Ground state of 6 particles with the Coulomb repulsion 1/r on an open cylinder

6 identical classical particles lie on the cylinder ρ = 1, 0 ≤ z ≤ 2 (ρ is the distance from the z axis). Each of the 15 pairs adds v = 1/r, with r the straight-line distance. Enclose the lowest energy E₀ over all configurations.

Bounds, including the cost of any other n, are rounded outwards (lower ones down, upper ones up). Gaps come from the printed bounds.

The tangent in r² at r = 2.19 gives v ≥ 0.68493 − 0.047604r² (rounded outwards). All points lie in a ball of squared radius 2, so Σ_pairs r² ≤ 72, and E₀ ≥ 6.846. A regular 6-gon at ρ = 1 has the distances 1, 1.732, 2. Unrounded, they give v = 1.00, 0.577, 0.500, so E₀ ≤ 10.97.

The best of 600 numerical descents (point group D3d), with its particles grouped by place on the meridian, and with distances and energies from the unrounded positions:
particles | ρ | z | azimuths φ (°) | nearest r | Σv within
3 | 1 | 0 | 0 120 240 | 1.732 | 1.732051
3 | 1 | 2 | 60 180 300 | 1.732 | 1.732051
Pairs between rows add 3.743942. The total, verified and rounded up, gives E₀ ≤ 7.208044.

Let K(x, x′) = Σ_m K_m(s, s′) cos m(φ − φ′), s being the place on the meridian. If each K_m is a positive semidefinite form in a few functions of s, then Σ_ij K, with i = j included, is a sum of squares. Subtracting it and sharing the one-body terms among the pairs gives E₀ ≥ 15 min [v − 2K(x, x′) + W(x) + W(x′)] with W = −K(x, x)/5. With functions adapted to the trial configuration above, a semidefinite program picks K at sampled positions, and the minimum is then bounded rigorously on small cells that cover all positions. Its dual, the relaxed optimum, is a pair distribution that no configuration need have. The table gives its (uncertified) particle count and mean z in zones cut midway between the rows above. Gaps are relative to 6a|v′(a)| = 3.47, with a = 1.73 the median nearest distance.
functions for m = 0, 1, … | relaxed optimum | lower bound | gap | seconds
3 1 | 3 at ≈0, 3 at 2 | 6.897 | 9.0% | 5.2
3 2 1 | 3 at ≈0, 3 at 2 | 7.207939 | 0.0030% | 4.6

Most of the best kernel's gap of 0.000105 is lost in passing from sampled positions to whole cells.

The number n of particles with z < 1 is 3 in the trial and 3 in the best kernel's relaxed optimum. Once n is fixed, pairs with two, one or no particles there can have separate minima. For n = 3 a new kernel gives 3 × 0.498191396 + 9 × 0.468783567 + 3 × 0.498129387 ≥ 7.208014. One more kernel is made for n = 0 to 2 together and one for n = 4 to 6 together (15 s in all), and each n takes the best bound from any kernel, the earlier ones included:
n | E, at least
0 | 7.881416
1 | 7.847954
2 | 7.502104
3 | 7.208014
4 | 7.497334
5 | 7.846373
6 | 7.881813
Every ground state thus has n = 3, and any other n costs at least 0.28 more. In all, 7.208014 ≤ E₀ ≤ 7.208044, a gap of 0.00086% against the tangent's 10%.